An electron in a layer with an electric field: Temple and Lehmann bounds

In effective atomic units, H = −½ d²/dz² + 0.02z acts in the 1D continuum region 0 < z < 6, with ψ = 0 on both walls. The electric force is 0.02, towards the left wall. Enclose E, the lowest level.

Bounds, including intermediate ones, are rounded outwards (lower ones down, upper ones up). Gaps and percentages come from the printed numbers.

If E < ρ ≤ E₂, the second level, then (H − E)(H − ρ) ≥ 0. That gives Temple's E ≥ ⟨H⟩ − variance/(ρ − ⟨H⟩) whenever ⟨H⟩ < ρ. Since 0.02z ≥ 0, and the second level without it is at least 0.5483, E₂ ≥ 0.5483. Rounding down, take ρ = 0.54.

Put z = 6x and write ψ = f(x). On 0 < x < 1,
  Hf = [−25f″ + 216x f]/1800.
The measure is dx, and f needs f(0) = 0 and f(1) = 0. The first three basis functions are
  f₁ = x − x²,  Hf₁ = 1/36 + (3/25)x² − (3/25)x³
  f₂ = x² − x³,  Hf₂ = −1/36 + (1/12)x + (3/25)x³ − (3/25)x⁴
  f₃ = x³ − x⁴,  Hf₃ = −(1/12)x + (1/6)x² + (3/25)x⁴ − (3/25)x⁵
i, j | ⟨fᵢ, fⱼ⟩ | ⟨fᵢ, Hfⱼ⟩ | ⟨Hfᵢ, Hfⱼ⟩
1, 1 | 1/30 | 179/27000 | 41513/28350000
1, 2 | 1/60 | 1307/378000 | 9757/11340000
2, 2 | 1/105 | 97/37800 | 6589/5670000
1, 3 | 1/105 | 53/25200 | 8173/11340000
2, 3 | 1/168 | 47/25200 | 30659/28350000
3, 3 | 1/252 | 4/2625 | 15503/12993750

Alone, f₁ has ⟨H⟩ = 179/900 ≈ 0.19889 and variance 0.004372. Subtracting 0.004372/0.3411 ≈ 0.01282 gives E ≥ 0.1860.
The 2×2 secular equation 1890000ε² − 1591800ε + 240857 = 0 has roots 0.19774 and 0.64449 (rounded up), so E ≤ 0.19774. Lehmann's vector, which maximizes the Temple bound, is near
  f = 5f₁ − f₂ = 5x − 6x² + x³,
  Hf = 1/6 − (1/12)x + (3/5)x² − (18/25)x³ + (3/25)x⁴,
with ⟨H⟩ = 337/1704 ≈ 0.19777 and variance 0.004019. Subtracting 0.004019/0.3422 ≈ 0.01174 gives E ≥ 0.1860.
The 3×3 secular equation ε³ − 2.31889ε² + 1.36812ε − 0.186614 ≈ 0 has roots 0.19603, 0.64352 and 1.4794 (rounded up), so E ≤ 0.19603. Lehmann's vector is near
  f = 9f₁ + 8f₂ − 9f₃ = 9x − x² − 17x³ + 9x⁴,
  Hf = 1/36 + (17/12)x − (21/50)x² − (3/25)x³ − (51/25)x⁴ + (27/25)x⁵,
with ⟨H⟩ = 221/1125 ≈ 0.196444 and variance 2.525e-4. Subtracting 2.525e-4/0.3436 ≈ 0.000735 gives E ≥ 0.195709.

More polynomials close the gap, which is given relative to Δ = E₂ − E ≈ 0.413:
functions | Ritz upper | Temple with Ritz's vector | Lehmann lower | gap/Δ | seconds
1 | 0.199 | 0.186 | 0.186 | 0.031 | 0.002
2 | 0.198 | 0.185 | 0.186 | 0.029 | 0.002
3 | 0.19603 | 0.19492 | 0.19574 | 7.0e-4 | 0.003
4 | 0.195944 | 0.195908 | 0.195927 | 4.1e-5 | 0.004
6 | 0.195941912 | 0.195941869 | 0.195941893 | 4.6e-8 | 0.006

The lower bound that each floor gives, with three functions (the last is min Hψ/ψ for a polynomial with one node):
floor | ρ | Lehmann
potential's minimum | 0.5483 | 0.195762
local energy | 0.608 | 0.195914
At ρ = 0.54, raising the lower bound from 0.19574 to 0.195941893 closes 70% of the 3-function gap.

The lowest level of H + gz is concave in g, with slope ⟨z⟩. Local-energy bounds put it above 0.1988256 at g = 0.001, above 0.1930525 at g = −0.001 and below 0.1959420 at g = 0. The two chords give 2.8836 ≤ ⟨z⟩ ≤ 2.8895.